Raising a lower bound one three-body moment at a time: 6 electrons in 5 orbitals of the molecule [S]=[Al][Cl] with its S–Al bond stretched to 2.85 Å

The molecule AlClS (SMILES [S]=[Al][Cl]), with its S–Al bond stretched from 2.06 to 2.85 Å. We keep 6 electrons in 5 localized RHF/6-31G orbitals, and freeze the other 40. Filled in the mean field: 1 = s(S), 2 = σ(S–Al), 3 = p(S). Empty: 4 = p(Al), 5 = σ*(S–Al).

Let a_p and b_p remove an up and a down electron from orbital p, and E_pq = a_p†a_q + b_p†b_q. Then H = Σ h_pq E_pq + ½ Σ (pq|rs) (E_pq E_rs − δ_qr E_ps) is defined by these rounded integrals, with h_pq = h_qp and (pq|rs) = (qp|rs) = (rs|pq). Any others are set to zero. That can drop small repulsion integrals, apart from their mean field, which we add to h. With that and the rounding, this H is only a model of the active space. Energies are in millihartree.
h11 = −2666, h22 = −1792, h33 = −2110, h44 = −1197, h55 = −1998, h12 = −139, h15 = −76, h25 = −290, h34 = 120
(11|11) = 522, (11|22) = 258, (11|33) = 461, (11|44) = 175, (11|55) = 432, (22|22) = 357, (22|33) = 248, (22|44) = 290, (22|55) = 290, (33|33) = 449, (33|44) = 178, (33|55) = 377, (44|44) = 304, (44|55) = 207, (55|55) = 404
(12|12) = 18, (13|13) = 98, (14|14) = 4, (15|15) = 87, (23|23) = 9, (24|24) = 49, (25|25) = 66, (34|34) = 11, (35|35) = 21, (45|45) = 14
(11|12) = 9, (11|15) = −9, (11|25) = 104, (11|34) = −49, (22|12) = 16, (22|15) = 42, (22|25) = −33, (22|34) = 8, (33|12) = 14, (33|15) = 5, (33|25) = 81, (33|34) = −45, (44|12) = 3, (44|15) = 26, (44|25) = −52, (44|34) = 18, (55|12) = 14, (55|15) = 11, (55|25) = 71, (55|34) = −29
(12|15) = 38, (12|25) = 7, (13|14) = −18, (13|23) = 9, (13|24) = 8, (13|35) = 4, (13|45) = −2, (14|23) = −2, (14|24) = −6, (14|45) = 3, (15|25) = −6, (15|34) = 6, (23|24) = 10, (23|35) = 10, (23|45) = −7, (24|35) = −2, (24|45) = −25, (25|34) = −21, (35|45) = −3

E₀ is the lowest energy of this finite-basis H for N↑ = 3 up and N↓ = 3 down electrons. Write u_p = a_p†a_p and d_p = b_p†b_p for the occupations. ⟨H⟩ is linear in the moments, the expectation values of normal-ordered products, which make up the reduced density matrices (RDMs). As H is real, we can take the state to be real, so that a product and its adjoint have the same moment. We also average every state over exchanging up and down, so that ⟨d1⟩ = ⟨u1⟩ and so on. Minimizing ⟨H⟩ over all values of the moments that meet a chosen set of necessary conditions is a semidefinite program, and gives a lower bound (the variational 2-RDM method, or bootstrap).

The N-representability conditions that we impose are:
- Sum rules: ⟨(N↑ − 3)X⟩ = ⟨(N↓ − 3)X⟩ = 0, where X is 1, a_p†a_q or b_p†b_q.
- Products of occupations have the moments of some probability distribution over determinants. Any other moment has the box bounds ±0.5.
- The square O†O has ⟨O†O⟩ ≥ 0 for every real combination O of the operators in a chosen basis, so that their moment matrix ⟨A†B⟩ is positive semidefinite. It has a block for each way of changing N↑ and N↓, up to exchanging them: a†a (with b†b and 1), a†b, aa, ba, a†a†, a†b†, a and a†. Complete blocks give the P (pair), Q (hole pair) and G (particle–hole) conditions.

This H is small enough to diagonalize, so we do that first. To make a trial state, we take the main kets of the exact lowest state, and optimize and round their amplitudes. This trial state, which we don't normalize, gives an upper bound. In its kets, pq creates the singlet pair a_p†b_q† + a_q†b_p†, and pp creates a_p†b_p†.
ψ = 200|11 22 33⟩ + 23|11 25 34⟩ + 22|11 22 34⟩ − 21|11 33 55⟩ − 18|11 22 55⟩ − 17|11 33 44⟩ − 14|22 33 55⟩ + 10|11 25 33⟩ + 9|11 24 35⟩ − 5|12 33 55⟩ − 4|11 22 44⟩ − 4|11 34 55⟩ + 4|11 44 55⟩ − 3|12 33 44⟩ − 3|15 22 34⟩ + |13 22 45⟩
Its energy is U ≈ −8217.602, and its correlation energy, counted from its first ket, is 28. The orbitals hold 1.99, 1.92, 1.92, 0.08 and 0.09 electrons. By the gap we mean U minus the lower bound, and by a gain or loss a rise or fall of the lower bound.

Let T be a product that moves one or two electrons, and let Π project on a pattern of occupations of some spin orbitals that T leaves alone, its spectators. The Cauchy–Schwarz inequality gives |⟨ΠT⟩| ≤ √(⟨ΠT†T⟩⟨ΠTT†⟩), which is the condition from a 2×2 moment matrix. For T = a1†a2, say, T†T = u2(1 − u1) and TT† = u1(1 − u2). So the right side has the probabilities of the determinants that ΠT acts on and leads to, and our distribution gives both. With one spectator for a T that moves two electrons, or two for a T that moves one, the left sides for all the patterns share a single new three-body moment z: the average of T times the spectators' occupations. Each confines z to an interval, and if the intervals don't meet, the minimizer is ruled out.

We start with these operators in the basis:
Complete blocks: a†a, a†b
The bound is then −8241.80.

At each step we add one three-body moment with its inequalities. A candidate's conflict is the highest lower end of its intervals minus the lowest upper end, which is never positive in a true state. We work it out for every new moment whose patterns can all occur. Where it is positive, we shortlist the moments with the largest conflicts, the best by a cheap score that uses ψ, and a few at random. We try each candidate by solving again, and keep the best. Those that we show or work through are picked afterwards: the winner, and a random sample of the others. Choices are made before rounding, and ties or very near ties are broken arbitrarily. Gains, losses and computed bounds follow from the rounded gaps, so a very small gain or loss shows as zero. Moments, matrix entries, weights and other diagnostics are each rounded from unrounded values, so they can disagree in the last digits, or show as zero when small. Numbers are computed in floating point unless they are called proved. Proved bounds are rounded outwards, and the windows between them come from the printed numbers, as do percentages. By the minimizer we mean the optimal moments, taken near their analytic centre if they aren't unique.

Step 1. The gap is 24.20. We try 15 candidates, and show 10.
The off-diagonal moments that lower the minimizer's energy most, relative to ψ, are ⟨a3†a4⟩ = 0.07 (0.11 in ψ; coefficient 480 in ⟨H⟩, counting every term with this moment), ⟨a2†b2†b5a5⟩ = −0.20 (−0.10 in ψ; coefficient 132 in ⟨H⟩), ⟨a1†b1†b3a3⟩ = −0.05 (0.01 in ψ; coefficient 196 in ⟨H⟩) and ⟨a2†b2†b4a4⟩ = −0.16 (−0.08 in ψ; coefficient 98 in ⟨H⟩).
The minimizer's likeliest determinants, leaving out mirror images, have these probabilities (and in ψ): u1u2u3d1d2d3 0.64 (0.90), u1u2u3d1d2d5 0.11 (0.0000), u1u2u3d1d2d4 0.016 (0.011), u1u3u5d1d4d5 0.016 (0.0004), u1u2u4d1d3d5 0.012 (0.012), u1u4u5d1d4d5 0.0081 (0.0004), u2u3u5d3d4d5 0.0054 (0.0000).
(a) Take T = a1†b1†b3a3 and z = ⟨u2T⟩. The minimizer has ⟨T⟩ = −0.048 (0.01 in ψ; coefficient 196 in ⟨H⟩).
For u2 = 1, |z| ≤ √(0.0054 × 0) = 0.000.
For u2 = 0, |⟨T⟩ − z| ≤ √(0.0054 × 0.0081) = 0.007, so −0.055 ≤ z ≤ −0.041.
The conflict is 0.041, and adding z gains 2.58.
(b) Take T = a2†b2†b4a4 and z = ⟨u1T⟩. The minimizer has ⟨T⟩ = −0.164 (−0.08 in ψ; coefficient 98 in ⟨H⟩).
For u1 = 1, |z| ≤ √(0.0093 × 0.868) = 0.090.
For u1 = 0, |⟨T⟩ − z| ≤ √(0.0013 × 0.000037) = 0.000, so −0.164 ≤ z ≤ −0.164.
The conflict is 0.074, and adding z gains 1.35.
Other candidates:
T | spectators | conflict | gain
a3†a4 | d4, d5 | 0.0031 | 0.02
a1†b1†b3a3 | u4 | 0.042 | 2.58
a1†b2†b3a4 | d4 | 0.0022 | 0.01
a2†b2†b4a4 | u3 | 0.10 | 1.50
a2†b2†b4a4 | u5 | 0.13 | 2.11
a2†b2†b5a5 | u4 | 0.078 | 2.24
a3†b3†b5a5 | u1 | 0.081 | 1.29
a2†b5†b4a3 | u5 | 0.021 | 0.73
We keep T = a1†b1†b3a3 with spectator u2.

Step 2. The gap is 21.62. We try 16 candidates, and show 10.
(a) Take T = a2†b2†b4a4 and z = ⟨u5T⟩. The minimizer has ⟨T⟩ = −0.172 (−0.08 in ψ; coefficient 98 in ⟨H⟩).
For u5 = 1, |z| ≤ √(0.0080 × 0.027) = 0.015.
For u5 = 0, |⟨T⟩ − z| ≤ √(0 × 0.85) = 0.000, so −0.172 ≤ z ≤ −0.172.
The conflict is 0.157, and adding z gains 3.64.
(b) Take T = a2†b4†b5a3 and z = ⟨u5T⟩. The minimizer has ⟨T⟩ = 0.0046 (0.0052 in ψ; coefficient −28 in ⟨H⟩).
For u5 = 1, |z| ≤ √(0.0053 × 0) = 0.0000.
For u5 = 0, |⟨T⟩ − z| ≤ √(0 × 0) = 0.0000, so 0.0046 ≤ z ≤ 0.0046.
The conflict is 0.0046, and adding z gains 0.06.
Other candidates:
T | spectators | conflict | gain
a2†a5 | u3, d1 | 0.00029 | 0.00
a2†a5 | u4, d3 | 0.047 | 0.06
a2†a5 | d4, d5 | 0.060 | 0.11
a2†b2†b4a4 | u3 | 0.13 | 2.66
a2†b2†b5a5 | u3 | 0.080 | 1.84
a3†b3†b5a5 | u2 | 0.14 | 2.51
a3†b3†b5a5 | u4 | 0.14 | 2.51
a1†b5†b4a4 | d3 | 0.00060 | 0.00
We keep T = a2†b2†b4a4 with spectator u5.

Step 3. The gap is 17.98. We try 15 candidates, and show 9.
Off the diagonal, the energy is lowered most by ⟨a3†a4⟩ = 0.081 (0.107 in ψ; coefficient 480 in ⟨H⟩), ⟨a2†b2†b5a5⟩ = −0.18 (−0.10 in ψ; coefficient 132 in ⟨H⟩), ⟨a1†b1†b5a5⟩ = −0.11 (−0.06 in ψ; coefficient 174 in ⟨H⟩) and ⟨a1†a2⟩ = 0.017 (0.008 in ψ; coefficient −556 in ⟨H⟩).
(a) Take T = a2†a5 and z = ⟨u1d3T⟩. The minimizer has ⟨T⟩ = 0.04705 (0.056 in ψ; coefficient −1160 in ⟨H⟩), ⟨u1T⟩ = 0.04626 (0.056 in ψ; coefficient 264 in ⟨H⟩) and ⟨d3T⟩ = 0.04542 (0.04537 in ψ; coefficient 324 in ⟨H⟩).
For u1 = 1 and d3 = 1, |z| ≤ √(0.008452 × 0.7942) = 0.08193.
For u1 = 1 and d3 = 0, |⟨u1T⟩ − z| ≤ √(0.03976 × 0.05467) = 0.04662, so −0.00036 ≤ z ≤ 0.09288.
For u1 = 0 and d3 = 1, |⟨d3T⟩ − z| ≤ √(0.0035 × 0) = 0.00000, so 0.04542 ≤ z ≤ 0.04542.
For u1 = 0 and d3 = 0, |⟨T⟩ − ⟨u1T⟩ − ⟨d3T⟩ + z| ≤ √(0.0021 × 0) = 0.00000, so 0.04463 ≤ z ≤ 0.04463.
The conflict is 0.00079, and adding z gains 0.02.
(b) Take T = a2†b2†b5a5 and z = ⟨u4T⟩. The minimizer has ⟨T⟩ = −0.182 (−0.10 in ψ; coefficient 132 in ⟨H⟩).
For u4 = 1, |z| ≤ √(0.0078 × 0.0068) = 0.007.
For u4 = 0, |⟨T⟩ − z| ≤ √(0.00067 × 0.78) = 0.023, so −0.205 ≤ z ≤ −0.159.
The conflict is 0.152, and adding z gains 2.09.
Other candidates:
T | spectators | conflict | gain
a2†a5 | u4, d3 | 0.016 | 0.00
a2†b2†b5a5 | u3 | 0.12 | 1.42
a3†b3†b4a4 | u2 | 0.082 | 0.41
a3†b3†b4a4 | u5 | 0.080 | 0.38
a3†b3†b5a5 | u2 | 0.11 | 1.50
a3†b3†b5a5 | u4 | 0.11 | 1.50
a2†b4†b3a5 | d5 | 0.0055 | 0.06
We keep T = a2†b2†b5a5 with spectator u4.

Step 4. The gap is 15.89. We try 15 candidates, and show 10.
The minimizer's likeliest determinants, leaving out mirror images, have these probabilities (and in ψ): u1u2u3d1d2d3 0.75 (0.90), u1u2u3d1d2d5 0.061 (0.0000), u1u3u5d1d3d5 0.017 (0.010), u1u2u3d1d2d4 0.015 (0.011), u1u3u4d1d3d4 0.011 (0.0065), u1u2u4d1d3d5 0.011 (0.012), u1u2u5d1d2d5 0.0062 (0.0073).
(a) Take T = a1†b1†b5a5 and z = ⟨u2T⟩. The minimizer has ⟨T⟩ = −0.103 (−0.06 in ψ; coefficient 174 in ⟨H⟩).
For u2 = 1, |z| ≤ √(0.00399 × 0.78) = 0.056.
For u2 = 0, |⟨T⟩ − z| ≤ √(0.0030 × 0.011) = 0.006, so −0.109 ≤ z ≤ −0.097.
The conflict is 0.041, and adding z gains 1.55.
(b) Take T = a3†b3†b5a5 and z = ⟨u4T⟩. The minimizer has ⟨T⟩ = −0.158 (−0.08 in ψ; coefficient 42 in ⟨H⟩).
For u4 = 1, |z| ≤ √(0.0087 × 0.011) = 0.010.
For u4 = 0, |⟨T⟩ − z| ≤ √(0.0117 × 0.749) = 0.094, so −0.252 ≤ z ≤ −0.064.
The conflict is 0.054, and adding z gains 0.71.
Other candidates:
T | spectators | conflict | gain
a1†a2 | u4, d3 | 0.0037 | 0.07
a2†a5 | u3, d2 | 0.020 | 0.45
a2†a5 | u4, d2 | 0.019 | 0.67
a2†a5 | d4, d5 | 0.065 | 0.12
a1†b1†b5a5 | u4 | 0.039 | 1.49
a3†b3†b4a4 | u2 | 0.065 | 0.27
a3†b3†b5a5 | u2 | 0.054 | 0.71
a2†b5†b2a5 | u3 | 0.026 | 0.52
We keep T = a1†b1†b5a5 with spectator u2.

Step 5. The gap is 14.34. We try 16 candidates, and show 8.
Off the diagonal, the energy is lowered most by ⟨a2†b2†b5a5⟩ = −0.14 (−0.10 in ψ; coefficient 132 in ⟨H⟩), ⟨a1†b1†b3a3⟩ = −0.016 (0.006 in ψ; coefficient 196 in ⟨H⟩), ⟨a1†b1†b5a5⟩ = −0.087 (−0.063 in ψ; coefficient 174 in ⟨H⟩) and ⟨a3†b3†b5a5⟩ = −0.18 (−0.08 in ψ; coefficient 42 in ⟨H⟩).
(a) Take T = a2†a5 and z = ⟨u3d2T⟩. The minimizer has ⟨T⟩ = 0.0578 (0.0555 in ψ; coefficient −1160 in ⟨H⟩), ⟨d2T⟩ = 0.0777 (0.064 in ψ; coefficient −132 in ⟨H⟩) and ⟨u3T⟩ = 0.0491 (0.0507 in ψ; coefficient 284 in ⟨H⟩).
For u3 = 1 and d2 = 1, |z| ≤ √(0.01354 × 0.8292) = 0.1060.
For u3 = 1 and d2 = 0, |⟨u3T⟩ − z| ≤ √(0.0249 × 0.00209) = 0.0072, so 0.0419 ≤ z ≤ 0.0563.
For u3 = 0 and d2 = 1, |⟨d2T⟩ − z| ≤ √(0.00779 × 0.0133) = 0.0102, so 0.0675 ≤ z ≤ 0.0879.
For u3 = 0 and d2 = 0, |⟨T⟩ − ⟨d2T⟩ − ⟨u3T⟩ + z| ≤ √(0.00778 × 0.0125) = 0.0099, so 0.0591 ≤ z ≤ 0.0789.
The conflict is 0.0112, and adding z gains 0.30.
(b) Take T = a2†a5 and z = ⟨d4d5T⟩. The minimizer has ⟨T⟩ = 0.058 (0.0555 in ψ; coefficient −1160 in ⟨H⟩), ⟨d4T⟩ = 0.016 (0.010 in ψ; coefficient −208 in ⟨H⟩) and ⟨d5T⟩ = −0.020 (−0.008 in ψ; coefficient 284 in ⟨H⟩).
For d4 = 1 and d5 = 1, |z| ≤ √(0.012 × 0.0021) = 0.005.
For d4 = 1 and d5 = 0, |⟨d4T⟩ − z| ≤ √(0.013 × 0.013) = 0.013, so 0.003 ≤ z ≤ 0.029.
For d4 = 0 and d5 = 1, |⟨d5T⟩ − z| ≤ √(0.0278 × 0.057) = 0.040, so −0.060 ≤ z ≤ 0.020.
For d4 = 0 and d5 = 0, |⟨T⟩ − ⟨d4T⟩ − ⟨d5T⟩ + z| ≤ √(0.00209 × 0.78) = 0.040, so −0.102 ≤ z ≤ −0.022.
The conflict is 0.025, and adding z gains 0.05.
Other candidates:
T | spectators | conflict | gain
a1†a2 | u3, d1 | 0.013 | 0.30
a2†a5 | d3, d5 | 0.024 | 0.14
a3†b3†b4a4 | u1 | 0.068 | 0.11
a3†b3†b5a5 | u2 | 0.037 | 0.52
a3†b3†b5a5 | u4 | 0.037 | 0.52
a2†b5†b4a4 | d2 | 0.024 | 0.30
We keep T = a3†b3†b5a5 with spectator u2.

Step 6. The gap is 13.82. We try 18 candidates, and show 10.
(a) Take T = a1†a2 and z = ⟨u3d1T⟩. The minimizer has ⟨T⟩ = 0.0142 (0.008 in ψ; coefficient −556 in ⟨H⟩), ⟨d1T⟩ = 0.0131 (0.007 in ψ; coefficient 36 in ⟨H⟩) and ⟨u3T⟩ = 0.0138 (0.007 in ψ; coefficient 20 in ⟨H⟩).
For u3 = 1 and d1 = 1, |z| ≤ √(0 × 0.045) = 0.0000.
For u3 = 1 and d1 = 0, |⟨u3T⟩ − z| ≤ √(0.0092 × 0.00043) = 0.0020, so 0.0118 ≤ z ≤ 0.0158.
For u3 = 0 and d1 = 1, |⟨d1T⟩ − z| ≤ √(0.00033 × 0.0126) = 0.0020, so 0.0111 ≤ z ≤ 0.0151.
For u3 = 0 and d1 = 0, |⟨T⟩ − ⟨d1T⟩ − ⟨u3T⟩ + z| ≤ √(0 × 0.0031) = 0.0000, so 0.0127 ≤ z ≤ 0.0127.
The conflict is 0.0127, and adding z gains 0.30.
(b) Take T = a3†b3†b4a4 and z = ⟨u2T⟩. The minimizer has ⟨T⟩ = −0.069 (−0.02 in ψ; coefficient 22 in ⟨H⟩).
For u2 = 1, |z| ≤ √(0 × 0.79) = 0.000.
For u2 = 0, |⟨T⟩ − z| ≤ √(0 × 0.019) = 0.000, so −0.069 ≤ z ≤ −0.069.
The conflict is 0.069, and adding z gains 0.28.
Other candidates:
T | spectators | conflict | gain
a1†a2 | u4, d1 | 0.010 | 0.19
a1†a2 | u4, d5 | 0.010 | 0.25
a2†a5 | u4, d2 | 0.010 | 0.41
a1†b1†b4a4 | u2 | 0.030 | 0.12
a1†b1†b4a4 | u5 | 0.030 | 0.13
a3†b3†b4a4 | u1 | 0.069 | 0.11
a3†b3†b4a4 | u5 | 0.069 | 0.28
a1†b5†b2a2 | u5 | 0.0047 | 0.07
We keep T = a2†a5 with spectators u4 and d2.

Step 7. The gap is 13.41. We try 19 candidates, and show 9.
Off the diagonal, the energy is lowered most by ⟨a1†b1†b3a3⟩ = −0.018 (0.006 in ψ; coefficient 196 in ⟨H⟩), ⟨a2†b2†b5a5⟩ = −0.134 (−0.099 in ψ; coefficient 132 in ⟨H⟩), ⟨a1†b1†b5a5⟩ = −0.089 (−0.063 in ψ; coefficient 174 in ⟨H⟩) and ⟨a2†b2†b4a4⟩ = −0.12 (−0.08 in ψ; coefficient 98 in ⟨H⟩).
The minimizer's likeliest determinants, leaving out mirror images, have these probabilities (and in ψ): u1u2u3d1d2d3 0.78 (0.90), u1u2u5d1d2d5 0.032 (0.0073), u1u2u3d1d2d5 0.032 (0.0000), u1u3u5d1d3d5 0.018 (0.010), u1u2u3d1d2d4 0.014 (0.011), u1u2u4d1d3d5 0.012 (0.012), u1u2u3d1d4d5 0.010 (0.0044).
(a) Take T = a1†a2 and z = ⟨u4d1T⟩. The minimizer has ⟨T⟩ = 0.0144 (0.008 in ψ; coefficient −556 in ⟨H⟩), ⟨d1T⟩ = 0.0128 (0.007 in ψ; coefficient 36 in ⟨H⟩) and ⟨u4T⟩ = 0.0068 (0.002 in ψ; coefficient 36 in ⟨H⟩).
For u4 = 1 and d1 = 1, |z| ≤ √(0.000097 × 0.025) = 0.0016.
For u4 = 1 and d1 = 0, |⟨u4T⟩ − z| ≤ √(0 × 0.0033) = 0.0000, so 0.0068 ≤ z ≤ 0.0068.
For u4 = 0 and d1 = 1, |⟨d1T⟩ − z| ≤ √(0 × 0.031) = 0.0000, so 0.0128 ≤ z ≤ 0.0128.
For u4 = 0 and d1 = 0, |⟨T⟩ − ⟨d1T⟩ − ⟨u4T⟩ + z| ≤ √(0.0095 × 0.00030) = 0.0017, so 0.0035 ≤ z ≤ 0.0069.
The conflict is 0.0112, and adding z gains 0.27.
(b) Take T = a3†b3†b4a4 and z = ⟨u1T⟩. The minimizer has ⟨T⟩ = −0.056 (−0.02 in ψ; coefficient 22 in ⟨H⟩).
For u1 = 1, |z| ≤ √(0.00078 × 0.80) = 0.025.
For u1 = 0, |⟨T⟩ − z| ≤ √(0 × 0.0094) = 0.000, so −0.056 ≤ z ≤ −0.056.
The conflict is 0.031, and adding z gains 0.03.
Other candidates:
T | spectators | conflict | gain
a1†a2 | u3, d1 | 0.012 | 0.35
a1†a2 | u5, d1 | 0.011 | 0.42
a1†a2 | u5, d5 | 0.011 | 0.37
a1†a2 | d1, d2 | 0.011 | 0.29
a1†a2 | d1, d4 | 0.011 | 0.27
a1†a2 | d2, d3 | 0.0033 | 0.04
a1†b1†b4a4 | u2 | 0.027 | 0.12
We keep T = a1†a2 with spectators u5 and d1.

Step 8. The gap is 12.99. We try 15 candidates, and show 7.
(a) Take T = a2†a5 and z = ⟨d2d4T⟩. The minimizer has ⟨T⟩ = 0.0562 (0.0555 in ψ; coefficient −1160 in ⟨H⟩), ⟨d2T⟩ = 0.0733 (0.064 in ψ; coefficient −132 in ⟨H⟩) and ⟨d4T⟩ = 0.0192 (0.010 in ψ; coefficient −208 in ⟨H⟩).
For d2 = 1 and d4 = 1, |z| ≤ √(0.01105 × 0.0136) = 0.0123.
For d2 = 1 and d4 = 0, |⟨d2T⟩ − z| ≤ √(0.00959 × 0.8317) = 0.0893, so −0.0160 ≤ z ≤ 0.1626.
For d2 = 0 and d4 = 1, |⟨d4T⟩ − z| ≤ √(0.0117 × 0.00889) = 0.0102, so 0.0090 ≤ z ≤ 0.0294.
For d2 = 0 and d4 = 0, |⟨T⟩ − ⟨d2T⟩ − ⟨d4T⟩ + z| ≤ √(0.0191 × 0.01015) = 0.0139, so 0.0224 ≤ z ≤ 0.0502.
The conflict is 0.0101, and adding z gains 0.39.
(b) Take T = a2†b3†b5a4 and z = ⟨d2T⟩. The minimizer has ⟨T⟩ = 0.040 (0.0415 in ψ; coefficient −8 in ⟨H⟩).
For d2 = 1, |z| ≤ √(0 × 0.82) = 0.000.
For d2 = 0, |⟨T⟩ − z| ≤ √(0.0075 × 0) = 0.000, so 0.040 ≤ z ≤ 0.040.
The conflict is 0.040, and adding z gains 0.02.
Other candidates:
T | spectators | conflict | gain
a3†a4 | d2, d3 | 0.011 | 0.03
a1†b3†b2a4 | d5 | 0.00058 | 0.00
a2†b3†b5a4 | d4 | 0.040 | 0.02
a3†b3†b4a4 | u2 | 0.053 | 0.18
a3†b3†b4a4 | u5 | 0.051 | 0.17
We keep T = a2†a5 with spectators d2 and d4.

Step 9. The gap is 12.60. We try 16 candidates, and show 8.
Off the diagonal, the energy is lowered most by ⟨a1†b1†b3a3⟩ = −0.019 (0.006 in ψ; coefficient 196 in ⟨H⟩), ⟨a1†b1†b5a5⟩ = −0.089 (−0.063 in ψ; coefficient 174 in ⟨H⟩), ⟨a2†b2†b5a5⟩ = −0.129 (−0.099 in ψ; coefficient 132 in ⟨H⟩) and ⟨a3†b3†b5a5⟩ = −0.17 (−0.08 in ψ; coefficient 42 in ⟨H⟩).
(a) Take T = a1†a2 and z = ⟨u5d5T⟩. The minimizer has ⟨T⟩ = 0.0123 (0.008 in ψ; coefficient −556 in ⟨H⟩), ⟨u5T⟩ = 0.0108 (0.007 in ψ; coefficient 80 in ⟨H⟩) and ⟨d5T⟩ = 0.0061 (0.0042 in ψ; coefficient 56 in ⟨H⟩).
For u5 = 1 and d5 = 1, |z| ≤ √(0.01090 × 0.0263) = 0.0169.
For u5 = 1 and d5 = 0, |⟨u5T⟩ − z| ≤ √(0 × 0.022) = 0.0000, so 0.0108 ≤ z ≤ 0.0108.
For u5 = 0 and d5 = 1, |⟨d5T⟩ − z| ≤ √(0.00024 × 0.0013) = 0.0006, so 0.0055 ≤ z ≤ 0.0067.
For u5 = 0 and d5 = 0, |⟨T⟩ − ⟨u5T⟩ − ⟨d5T⟩ + z| ≤ √(0 × 0.0086) = 0.0000, so 0.0046 ≤ z ≤ 0.0046.
The conflict is 0.0062, and adding z gains 0.05.
(b) Take T = a2†b5†b4a4 and z = ⟨d2T⟩. The minimizer has ⟨T⟩ = 0.0193 (−0.004 in ψ; coefficient −100 in ⟨H⟩).
For d2 = 1, |z| ≤ √(0 × 0.069) = 0.0000.
For d2 = 0, |⟨T⟩ − z| ≤ √(0.010 × 0) = 0.0000, so 0.0193 ≤ z ≤ 0.0193.
The conflict is 0.0193, and adding z gains 0.28.
Other candidates:
T | spectators | conflict | gain
a1†a2 | u3, d5 | 0.0062 | 0.05
a1†a2 | d3, d5 | 0.0062 | 0.07
a1†b1†b4a4 | u2 | 0.023 | 0.09
a3†b3†b4a4 | u2 | 0.039 | 0.07
a3†b3†b4a4 | u5 | 0.038 | 0.10
a1†b5†b2a2 | u5 | 0.00082 | 0.00
We keep T = a2†b5†b4a4 with spectator d2.

Step 10. The gap is 12.32. We try 17 candidates, and show 11.
The minimizer's likeliest determinants, leaving out mirror images, have these probabilities (and in ψ): u1u2u3d1d2d3 0.81 (0.90), u1u2u5d1d2d5 0.031 (0.0073), u1u2u3d1d2d5 0.023 (0.0000), u1u2u3d1d2d4 0.013 (0.011), u1u2u4d1d3d5 0.013 (0.012), u1u3u5d1d3d5 0.013 (0.010), u1u3u4d1d3d4 0.011 (0.0065).
(a) Take T = a2†b2†b3a3 and z = ⟨u5T⟩. The minimizer has ⟨T⟩ = 0.0366 (0.010 in ψ; coefficient 18 in ⟨H⟩).
For u5 = 1, |z| ≤ √(0.01343 × 0.0308) = 0.0203.
For u5 = 0, |⟨T⟩ − z| ≤ √(0.011 × 0) = 0.0000, so 0.0366 ≤ z ≤ 0.0366.
The conflict is 0.0163, and adding z gains 0.16.
(b) Take T = a1†b5†b2a2 and z = ⟨d4T⟩. The minimizer has ⟨T⟩ = −0.00078 (−0.00063 in ψ; coefficient 28 in ⟨H⟩).
For d4 = 1, |z| ≤ √(0 × 0.0072) = 0.00000.
For d4 = 0, |⟨T⟩ − z| ≤ √(0.000000000012 × 0.016) = 0.00000, so −0.00078 ≤ z ≤ −0.00078.
The conflict is 0.00078, and adding z gains 0.00.
Other candidates:
T | spectators | conflict | gain
a1†a2 | u4, d5 | 0.0063 | 0.07
a1†a2 | d1, d5 | 0.0063 | 0.05
a1†a2 | d2, d5 | 0.0063 | 0.05
a1†a2 | d3, d5 | 0.0063 | 0.08
a1†b1†b4a4 | u5 | 0.020 | 0.10
a1†b2†b4a4 | d5 | 0.017 | 0.02
a2†b3†b5a4 | u5 | 0.021 | 0.01
a2†b3†b5a4 | d2 | 0.039 | 0.03
a2†b3†b5a4 | d4 | 0.039 | 0.03
We keep T = a2†b2†b3a3 with spectator u5.

With 10 three-body moments, the bound is −8229.76 and the gap is 12.16. We stop here, because our limited search finds no candidate that gains much, though a wider one might. This is what each of the earlier moments is now worth:
T | spectators | gain when added | loss if removed now
a1†b1†b3a3 | u2 | 2.58 | 2.62
a2†b2†b4a4 | u5 | 3.64 | 2.18
a2†b2†b5a5 | u4 | 2.09 | 1.95
a1†b1†b5a5 | u2 | 1.55 | 1.04
a3†b3†b5a5 | u2 | 0.52 | 0.45
a2†a5 | u4, d2 | 0.41 | 0.64
a1†a2 | u5, d1 | 0.42 | 0.39
a2†a5 | d2, d4 | 0.39 | 0.49
a2†b5†b4a4 | d2 | 0.28 | 0.33
For comparison, complete P, Q and G conditions with our distribution over determinants but none of these inequalities would leave a gap of 6.02. Adding the T1 and T2 conditions as well, ⟨O†O + OO†⟩ ≥ 0 for every cubic O, would leave 0.274.

The sum-of-squares certificate for the conditions that we chose, rounded to rational numbers and verified in exact arithmetic, proves E₀ ≥ −8229.77.

With the trial state, we have proved −8229.77 ≤ E₀ ≤ −8217.60, a window of 12.17, or 43% of ψ's correlation energy. Our earlier diagonalization gave E₀ ≈ −8217.82, so the lower bound is off by 11.95 and the upper by 0.22.